The order of the low levels of N₂¹²⁺ at R = 0.8 bohr

Two electrons move in the continuum around fixed nuclei: N(1) and N(2) are a distance R apart, where R = 0.8. In atomic units Ĥ = h₁ + h₂ + 1/r₁₂, with h = −∇²/2 − 7/r_N(1) − 7/r_N(2). Energies omit the nuclear repulsion, 49/0.8 = 61.25. The point group is D∞h, of whose rotations about the z axis only multiples of 45° are used to sort the states. Levels are numbered 1¹Σg⁺, 2¹Σg⁺, … in each sector. How much of their order can be proved?

Bounds are rounded outwards (lower ones down, upper ones up). Gaps come from the printed numbers.

The states of h below −8.5 are counted by the eigenvalues above 1 of its Birman–Schwinger kernel. Expanding that in 1300 Sturmians, with a bound on the rest, shows that eigenvalue number 12 is at most 0.953, so there are only 11: 3×σg + 2×σu + πu + πg + δg. Gaussian orbitals |i⟩ approximate those, and πu + 2×σg + 2×σu + πg more allow for correlation. Bounds on their residuals prove h ≥ Σ eᵢ|i⟩⟨i| − 8.5(1 − P), where P projects on all 19. These are the main ones used below, with their radius about the centre of charge and their e:

orbital | √⟨r²⟩ | e
1σg | 0.443 | −34.039
1σu | 0.466 | −32.598
2σg | 0.547 | −15.262
1πu | 0.654 | −15.005
3σg | 0.92 | −12.458
2σu | 1.0 | −11.310
1πg | 0.82 | −11.209

Without repulsion a configuration has its bare energy, the sum of its e. A state with an electron outside P is only known to lie above −34.039 − 8.5 = −42.539, a ceiling on every bound from these orbitals. Bazley's projection restores part of the repulsion: by Cauchy–Schwarz, 1/r₁₂ is at least the operator that is (Q r₁₂ Q)⁻¹ on a set Q of configurations and 0 elsewhere, so that replacement lowers every level. Here Q holds all 361 products, and the true Ĥ in the same space gives upper bounds (10 s). Each gap is relative to the level's distance below the one-electron ion at −34.036.

level | leading configuration (uncertified) | its bare energy | lower | upper | gap
1¹Σg⁺ | (1σg)² 85% | −34.039 − 34.039 = −68.078 | −66.013 | −65.938 | 0.24%
1³Σu⁺ | 1σg 1σu over 99% | −34.039 − 32.598 = −66.637 | −65.342 | −65.327 | 0.048%
1¹Σu⁺ | 1σg 1σu over 99% | −34.039 − 32.598 = −66.637 | −62.885 | −62.400 | 1.7%
2¹Σg⁺ | (1σu)² 85% | −32.598 − 32.598 = −65.196 | −62.188 | −61.763 | 1.5%
1³Σg⁺ | 1σg 2σg over 99% | −34.039 − 15.262 = −49.301 | −47.609 | −47.541 | 0.50%
1³Πu | 1σg 1πu over 99% | −34.039 − 15.005 = −49.044 | −47.581 | −47.530 | 0.38%
1¹Πu | 1σg 1πu 98% | −34.039 − 15.005 = −49.044 | −47.436 | −47.334 | 0.77%
3¹Σg⁺ | 1σg 2σg 99% | −34.039 − 15.262 = −49.301 | −47.290 | −47.056 | 1.8%
2³Σu⁺ | 1σu 2σg over 99% | −32.598 − 15.262 = −47.860 | −46.203 | −46.134 | 0.57%
1³Πg | 1σu 1πu 98% | −32.598 − 15.005 = −47.603 | −46.143 | −46.094 | 0.41%
1¹Πg | 1σu 1πu 95% | −32.598 − 15.005 = −47.603 | −46.104 | −46.036 | 0.57%
2¹Σu⁺ | 1σu 2σg 99% | −32.598 − 15.262 = −47.860 | −45.885 | −45.670 | 1.8%
2³Σg⁺ | 1σg 3σg 98% | −34.039 − 12.458 = −46.497 | −45.331 | −45.301 | 0.27%
4¹Σg⁺ | 1σg 3σg 96% | −34.039 − 12.458 = −46.497 | −45.228 | −45.162 | 0.59%
3¹Σu⁺ | 1σg 2σu 65% | −34.039 − 11.310 = −45.349 | −44.376 | −44.351 | 0.24%
3³Σu⁺ | 1σg 2σu 74% | −34.039 − 11.310 = −45.349 | −44.363 | −44.338 | 0.24%
2³Πg | 1σg 1πg 97% | −34.039 − 11.209 = −45.248 | −43.909 | −43.796 | 1.2%
2¹Πg | 1σg 1πg 95% | −34.039 − 11.209 = −45.248 | −43.803 | −43.605 | 2.1%
4³Σu⁺ | 1σu 3σg 74% | −32.598 − 12.458 = −45.056 | −43.660 | −43.601 | 0.62%
4¹Σu⁺ | 1σu 3σg 65% | −32.598 − 12.458 = −45.056 | −43.481 | −43.317 | 1.8%
3³Σg⁺ | 1σu 2σu 98% | −32.598 − 11.310 = −43.908 | −42.720 | −42.666 | 0.63%

The same calculation puts every other level at −42.587 or above, so exactly 8·1 + 3·2 + 7·3 + 3·6 = 53 states lie lower, counting each level's spin and spatial degeneracy. The proved order is 1¹Σg⁺ < 1³Σu⁺ < 1¹Σu⁺ < 2¹Σg⁺ < {1³Σg⁺, 1³Πu} < 1¹Πu < 3¹Σg⁺ < {2³Σu⁺, 1³Πg, 1¹Πg} < 2¹Σu⁺ < 2³Σg⁺ < 4¹Σg⁺ < {3¹Σu⁺, 3³Σu⁺} < {2³Πg, 2¹Πg, 4³Σu⁺} < 4¹Σu⁺ < 3³Σg⁺, with chains of overlapping enclosures in braces. Within braces, 2³Σu⁺ lies below 1¹Πg; 2³Πg lies below 4³Σu⁺. Repulsion puts 1¹Πg below 2¹Σu⁺, although 1σu 1πu starts 0.257 above 1σu 2σg.

Separate Temple–Lehmann bounds with correlated Gaussians narrow 1¹Σg⁺ to [−65.941016, −65.940748], 1³Σu⁺ to [−65.3284459, −65.3284288] and 1¹Σu⁺ to [−62.4194488, −62.4194051].

Where one configuration makes up at least half of both a triplet and a singlet of the same symmetry, the best of these enclosures test Hund's rule. The means are those of the pure configuration in each spin:

configuration | levels | ⟨r₁₂⟩ | ⟨1/r₁₂⟩ | singlet − triplet | lower level
1σg 1σu | 1³Σu⁺, 1¹Σu⁺ | 0.817, 0.313 | 1.31, 4.37 | [2.9089800, 2.9090408] | triplet
1σg 2σg | 1³Σg⁺, 3¹Σg⁺ | 0.658, 0.627 | 1.78, 2.29 | [0.251, 0.553] | triplet
1σg 1πu | 1³Πu, 1¹Πu | 0.759, 0.710 | 1.55, 1.79 | [0.094, 0.247] | triplet
1σu 2σg | 2³Σu⁺, 2¹Σu⁺ | 0.695, 0.619 | 1.75, 2.25 | [0.249, 0.533] | triplet
1σu 1πu | 1³Πg, 1¹Πg | 0.752, 0.743 | 1.57, 1.71 | [−0.010, 0.107] | undecided
1σg 3σg | 2³Σg⁺, 4¹Σg⁺ | 0.959, 0.945 | 1.25, 1.44 | [0.073, 0.169] | triplet
1σg 2σu | 3³Σu⁺, 3¹Σu⁺ | 1.02, 1.01 | 1.21, 1.37 | [−0.038, 0.012] | undecided
1σg 1πg | 2³Πg, 2¹Πg | 0.863, 0.852 | 1.42, 1.58 | [−0.007, 0.304] | undecided
1σu 3σg | 4³Σu⁺, 4¹Σu⁺ | 0.965, 0.953 | 1.27, 1.41 | [0.120, 0.343] | triplet